Testing seven moments of four fermion modes

The c are fermion operators, and n = c†c. Does any state have these means?
  (a) ⟨n₁⟩ = 0.5, ⟨n₃⟩ = 0.84, ⟨n₁n₂⟩ = 0.1, ⟨n₁n₄⟩ = 0.16, ⟨n₁c†₂c₄⟩ = 0.3, ⟨n₃c†₁c₂⟩ = 0.08, ⟨n₃c†₁c₄⟩ = 0.34
  (b) ⟨n₁⟩ = 0.4, ⟨n₃⟩ = 0.42, ⟨n₁n₂⟩ = 0.2, ⟨n₁n₄⟩ = 0.14, ⟨n₁c†₂c₄⟩ = 0.2, ⟨n₃c†₁c₂⟩ = 0.04, ⟨n₃c†₁c₄⟩ = 0.2
  (c) ⟨n₁⟩ = 0.7, ⟨n₃⟩ = 0.5, ⟨n₁n₂⟩ = 0.3, ⟨n₁n₄⟩ = 0.2, ⟨n₁c†₂c₄⟩ = 0.4, ⟨n₃c†₁c₂⟩ = 0.1, ⟨n₃c†₁c₄⟩ = −0.4
  (d) ⟨n₁⟩ = 0.32, ⟨n₃⟩ = 0.68, ⟨n₁n₂⟩ = 0.16, ⟨n₁n₄⟩ = 0.06, ⟨n₁c†₂c₄⟩ = −0.16, ⟨n₃c†₁c₂⟩ = −0.1, ⟨n₃c†₁c₄⟩ = −0.4

(a) For A = x₁·c†₂c₁ + x₂·n₃ + x₃·c†₄c₁ with real x, every state has ⟨A†A⟩ = xᵀMx ≥ 0 (the G condition). Here Mᵢⱼ is the real part of ⟨Oᵢ†Oⱼ⟩, for the operators O in A. The given means are real, so the adjoint of each operator has the same mean:
  M₁₁ = ⟨n₁⟩ − ⟨n₁n₂⟩; M₁₂ = ⟨n₃c†₁c₂⟩; M₁₃ = −⟨n₁c†₂c₄⟩
  M₂₂ = ⟨n₃⟩; M₂₃ = ⟨n₃c†₁c₄⟩
  M₃₃ = ⟨n₁⟩ − ⟨n₁n₄⟩
With the given numbers, M = [[0.4, 0.08, −0.3], [0.08, 0.84, 0.34], [−0.3, 0.34, 0.34]]. No principal 2 × 2 minor is negative. Completing squares,
  50xᵀMx = (1/17)(−15x₁ + 17x₂ + 17x₃)² + (1/25)(19x₁ + 25x₂)² − (3262/425)x₁².

The squared forms are independent, so a negative coefficient makes xᵀMx negative for some x, and no state has these means. For example, A = −n₃ + c†₂c₁ + 2c†₄c₁ demands 5⟨n₁⟩ + ⟨n₃⟩ − ⟨n₁n₂⟩ − 4⟨n₁n₄⟩ − 4⟨n₁c†₂c₄⟩ − 2⟨n₃c†₁c₂⟩ − 4⟨n₃c†₁c₄⟩ ≥ 0, but 5·0.5 + 0.84 − 0.1 − 4·0.16 − 4·0.3 − 2·0.08 − 4·0.34 = −0.12.

(b) With the given numbers, M = [[0.2, 0.04, −0.2], [0.04, 0.42, 0.2], [−0.2, 0.2, 0.26]]. Completing squares,
  50xᵀMx = (2/5)(5x₁ + x₂ − 5x₃)² + 3(4x₂ + x₃)² − (137/5)x₂².

No state has these means: A = −n₃ + c†₂c₁ + 2c†₄c₁ demands 5⟨n₁⟩ + ⟨n₃⟩ − ⟨n₁n₂⟩ − 4⟨n₁n₄⟩ − 4⟨n₁c†₂c₄⟩ − 2⟨n₃c†₁c₂⟩ − 4⟨n₃c†₁c₄⟩ ≥ 0, but 5·0.4 + 0.42 − 0.2 − 4·0.14 − 4·0.2 − 2·0.04 − 4·0.2 = −0.02.

(c) With the given numbers, M = [[0.4, 0.1, −0.4], [0.1, 0.5, −0.4], [−0.4, −0.4, 0.5]]. Completing squares,
  10xᵀMx = (1/4)(4x₁ + x₂ − 4x₃)² + (−3x₂ + x₃)² − (17/4)x₂².

No state has these means: A = n₃ + c†₂c₁ + 2c†₄c₁ demands 5⟨n₁⟩ + ⟨n₃⟩ − ⟨n₁n₂⟩ − 4⟨n₁n₄⟩ − 4⟨n₁c†₂c₄⟩ + 2⟨n₃c†₁c₂⟩ + 4⟨n₃c†₁c₄⟩ ≥ 0, but 5·0.7 + 0.5 − 0.3 − 4·0.2 − 4·0.4 + 2·0.1 + 4·(−0.4) = −0.1.

(d) With the given numbers, M = [[0.16, −0.1, 0.16], [−0.1, 0.68, −0.4], [0.16, −0.4, 0.26]]. Completing squares,
  50xᵀMx = (1/8)(8x₁ − 5x₂ + 8x₃)² + 5(−3x₂ + x₃)² − (113/8)x₂².

No state has these means: A = −n₃ + c†₂c₁ − 2c†₄c₁ demands 5⟨n₁⟩ + ⟨n₃⟩ − ⟨n₁n₂⟩ − 4⟨n₁n₄⟩ + 4⟨n₁c†₂c₄⟩ − 2⟨n₃c†₁c₂⟩ + 4⟨n₃c†₁c₄⟩ ≥ 0, but 5·0.32 + 0.68 − 0.16 − 4·0.06 + 4·(−0.16) − 2·(−0.1) + 4·(−0.4) = −0.16.